Free energy of the Ising ferromagnet on the medial bow-tie lattice with two types of bond

The infinite medial bow-tie lattice has sites A to E in each cell (x,y). With a bare letter meaning cell 0, the bonds of type 1 are the translates of A–B, A–C, A–D(0,−1), A–E(0,−1), B–C(−1,0), B–D, C–E and D–E(−1,0); those of type 2 are the translates of B–C and D–E. Each site has a spin + or −, and δᵢⱼ is 1 for equal spins and 0 otherwise. The Boltzmann weight has a factor (3/2)^δᵢⱼ for each bond of type 1 and (5/4)^δᵢⱼ for each bond of type 2. Up to a shift of the energy's zero, that is H = −ΣJσᵢσⱼ with βJ₁ = 0.203 and βJ₂ = 0.112. Z sums these weights on a box of N sites with free boundaries. Bound p = lim (ln Z)/N, which is −βf per site.

Bounds are rounded outwards (lower ones down, upper ones up). Gaps and percentages come from the printed numbers.

The best product state found is uniform. By Gibbs–Bogoliubov, p is at least any state's entropy plus its mean log weight, here ln 2 + (4/5) ln(3/2) + (1/5) ln(5/4), so p ≥ 1.0621.

Order the sites by y, then x, then letter, and write the weight as a product of one factor W per site, which depends on that site and on a few earlier ones, its shield. Summing over the last site turns its W into a number R(shield), and so on backwards, so each site multiplies Z by between min R and max R. Moving a positive factor from some sites in one W to their translates in another leaves p unchanged, and can make R more even. Each site is numbered 0, and its shield 1, 2, … is the first k of its list.
A: E(0,−1), D(0,−1), C(−1,0), E(−1,0), D(1,−1), E(1,−1), D(2,−1), E(2,−1), D(−1,0), D(3,−1)
B: A, C(−1,0), E(−1,0), D(1,−1), E(1,−1), D(−1,0), D(2,−1), E(2,−1), D(−2,0), E(−2,0)
C: B, A, D(1,−1), E(1,−1), E(−1,0), D(2,−1), E(2,−1), D(−1,0), D(3,−1), E(3,−1)
D: B, E(−1,0), C, D(−1,0), D(1,−1), E(1,−1), D(2,−1), E(2,−1), D(−2,0), E(−2,0)
E: D, C, D(1,−1), E(1,−1), D(−1,0), E(−1,0), D(2,−1), E(2,−1), D(−2,0), E(−2,0)
Shield states are listed up to reversing all spins.

With nothing moved, only the sites that interact with site 0 matter.
A: W = (3/2)^(δ₀₁ + δ₀₂), so R(++) = 9/4 + 1 = 13/4, R(+−) = 2×3/2 = 3.
B: W = (3/2)^(δ₀₁ + δ₀₂), so R(++) = 9/4 + 1 = 13/4, R(+−) = 2×3/2 = 3.
C: W = (3/2)^δ₀₂ · (5/4)^δ₀₁, so R(++) = 15/8 + 1 = 23/8, R(+−) = 5/4 + 3/2 = 11/4.
D: W = (3/2)^(δ₀₁ + δ₀₂), so R(++) = 9/4 + 1 = 13/4, R(+−) = 2×3/2 = 3.
E: W = (3/2)^δ₀₂ · (5/4)^δ₀₁, so R(++) = 15/8 + 1 = 23/8, R(+−) = 5/4 + 3/2 = 11/4.
Hence 3 × 3 × 11/4 × 3 × 11/4 ≤ e^(5p) ≤ 13/4 × 13/4 × 23/8 × 13/4 × 23/8, and 1.063 ≤ p ≤ 1.130.

At k = 2, move factors from 1,2 of A to 0,1 of E and 1,2 of C to 0,1 of B.
A: W = (3/2)^(δ₀₁ + δ₀₂) · (11/12)^δ₁₂, so R(++) = 33/16 + 11/12 = 143/48, R(+−) = 2×3/2 = 3.
B: W = (3/2)^(δ₀₁ + δ₀₂) · (21/20)^δ₀₁, so R(++) = 189/80 + 1 = 269/80, R(+−) = 63/40 + 3/2 = 123/40.
C: W = (3/2)^δ₀₂ · (5/4)^δ₀₁ · (20/21)^δ₁₂, so R(++) = 25/14 + 20/21 = 115/42, R(+−) = 5/4 + 3/2 = 11/4.
D: W = (3/2)^(δ₀₁ + δ₀₂), so R(++) = 9/4 + 1 = 13/4, R(+−) = 2×3/2 = 3.
E: W = (3/2)^δ₀₂ · (5/4)^δ₀₁ · (12/11)^δ₀₁, so R(++) = 45/22 + 1 = 67/22, R(+−) = 15/11 + 3/2 = 63/22.
Hence 143/48 × 123/40 × 115/42 × 3 × 63/22 ≤ e^(5p) ≤ 3 × 269/80 × 11/4 × 13/4 × 67/22, and 1.074 ≤ p ≤ 1.124.

At k = 3, move factors from 2,3 of A to 3,0 of C; 1,2 of A to 0,1 of E; 1,2 of B to 0,3 of A; 2,3 of B to 2,0 of E; 1,2 of C to 0,1 of B; 1,2 of D to 0,3 of B; 1,3 of D to 1,0 of C and 1,2 of E to 0,3 of D.
A: W = (3/2)^(δ₀₁ + δ₀₂) · (56/57)^δ₂₃ · (12/13)^δ₁₂ · (12/11)^δ₀₃, so R(+++) = 6048/2717 + 224/247 = 448/143, R(++−) = 27/13 + 144/143 = 441/143, R(+−+) = 18/11 + 3/2 = 69/22, R(+−−) = 28/19 + 336/209 = 644/209.
B: W = (3/2)^(δ₀₁ + δ₀₂) · (11/12)^δ₁₂ · (62/63)^δ₂₃ · (23/22)^δ₀₁ · (13/12)^δ₀₃, so R(+++) = 2.299 + 0.902 = 3.201, R(++−) = 2.156 + 0.993 = 3.149, R(+−+) = 1.699 + 1.500 = 3.199, R(+−−) = 1.543 + 1.599 = 3.142.
C: W = (3/2)^δ₀₂ · (5/4)^δ₀₁ · (57/56)^δ₀₃ · (22/23)^δ₁₂ · (79/78)^δ₀₁, so R(+++) = 1.8489 + 0.9565 ≈ 2.805, R(++−) = 1.816 + 0.974 = 2.790, R(+−+) = 1.289 + 1.500 = 2.789, R(+−−) = 1.266 + 1.527 = 2.793.
D: W = (3/2)^(δ₀₁ + δ₀₂) · (12/13)^δ₁₂ · (78/79)^δ₁₃ · (33/31)^δ₀₃, so R(+++) = 2.183 + 0.911 = 3.094, R(++−) = 2.077 + 0.983 = 3.060, R(+−+) = 1.577 + 1.481 = 3.058, R(+−−) = 1.500 + 1.597 = 3.097.
E: W = (3/2)^δ₀₂ · (5/4)^δ₀₁ · (13/12)^δ₀₁ · (63/62)^δ₀₂ · (31/33)^δ₁₂, so R(+++) = R(++−) = 1.939 + 0.939 = 2.878, R(+−+) = R(+−−) = 1.354 + 1.524 = 2.878.
Hence, rounding outwards, 644/209 × 3.142 × 2.788 × 3.057 × 2.878 ≤ e^(5p) ≤ 69/22 × 3.201 × 2.806 × 3.097 × 2.879, and 1.094 ≤ p ≤ 1.106.

Next, arbitrary moved factors are optimized for each side separately, the lower one by a local search. The upper bound is then the Markov entropy decomposition, which replaces the entropy per site by that of a site given its shield. Gaps are relative to Δ = p − 1.0621, the gain over uniformly random states, which is 0.0375 at the midpoint of the best bounds.
k | shield states | p ≥ | p ≤ | gap/Δ | time
2 | 10 | 1.075 | 1.122 | 125% | 0.05 s
3 | 20 | 1.0947 | 1.1043 | 26% | 0.07 s
4 | 40 | 1.0979 | 1.1014 | 9.3% | 0.07 s
5 | 80 | 1.09912 | 1.10011 | 2.6% | 0.08 s
6 | 160 | 1.09948 | 1.09972 | 0.64% | 0.1 s
7 | 320 | 1.09953 | 1.09967 | 0.37% | 0.2 s
8 | 640 | 1.099587 | 1.099615 | 0.075% | 0.5 s
9 | 1,280 | 1.099594 | 1.099607 | 0.035% | 2 s
10 | 2,560 | 1.0995969 | 1.0996043 | 0.020% | 6 s

The Bethe approximation, 1.0973, lies 6.1% of Δ below the best lower bound. At k = 7, the upper bound is 1.130 with nothing moved, no better with one-site factors and 1.09967 with pairs, as with all factors.

The local distribution that attains the k = 10 upper bound has, uncertified, ⟨δᵢⱼ⟩ = 0.608 on type 1 and ⟨δᵢⱼ⟩ = 0.579 on type 2, against 0.500 and 0.500 in the product state. With the weight (5/4)^(δᵢⱼ) changed to w^(δᵢⱼ), w = 125/101 gives p ≤ 1.0973066 and w = 101/80 gives p ≤ 1.1019121. As p is convex in ln w, with slope (2/5)⟨δᵢⱼ⟩ on type 2, chords to p ≥ 1.0995969 prove 0.5754 ≤ ⟨δᵢⱼ⟩ ≤ 0.5817, averaged over bonds of type 2.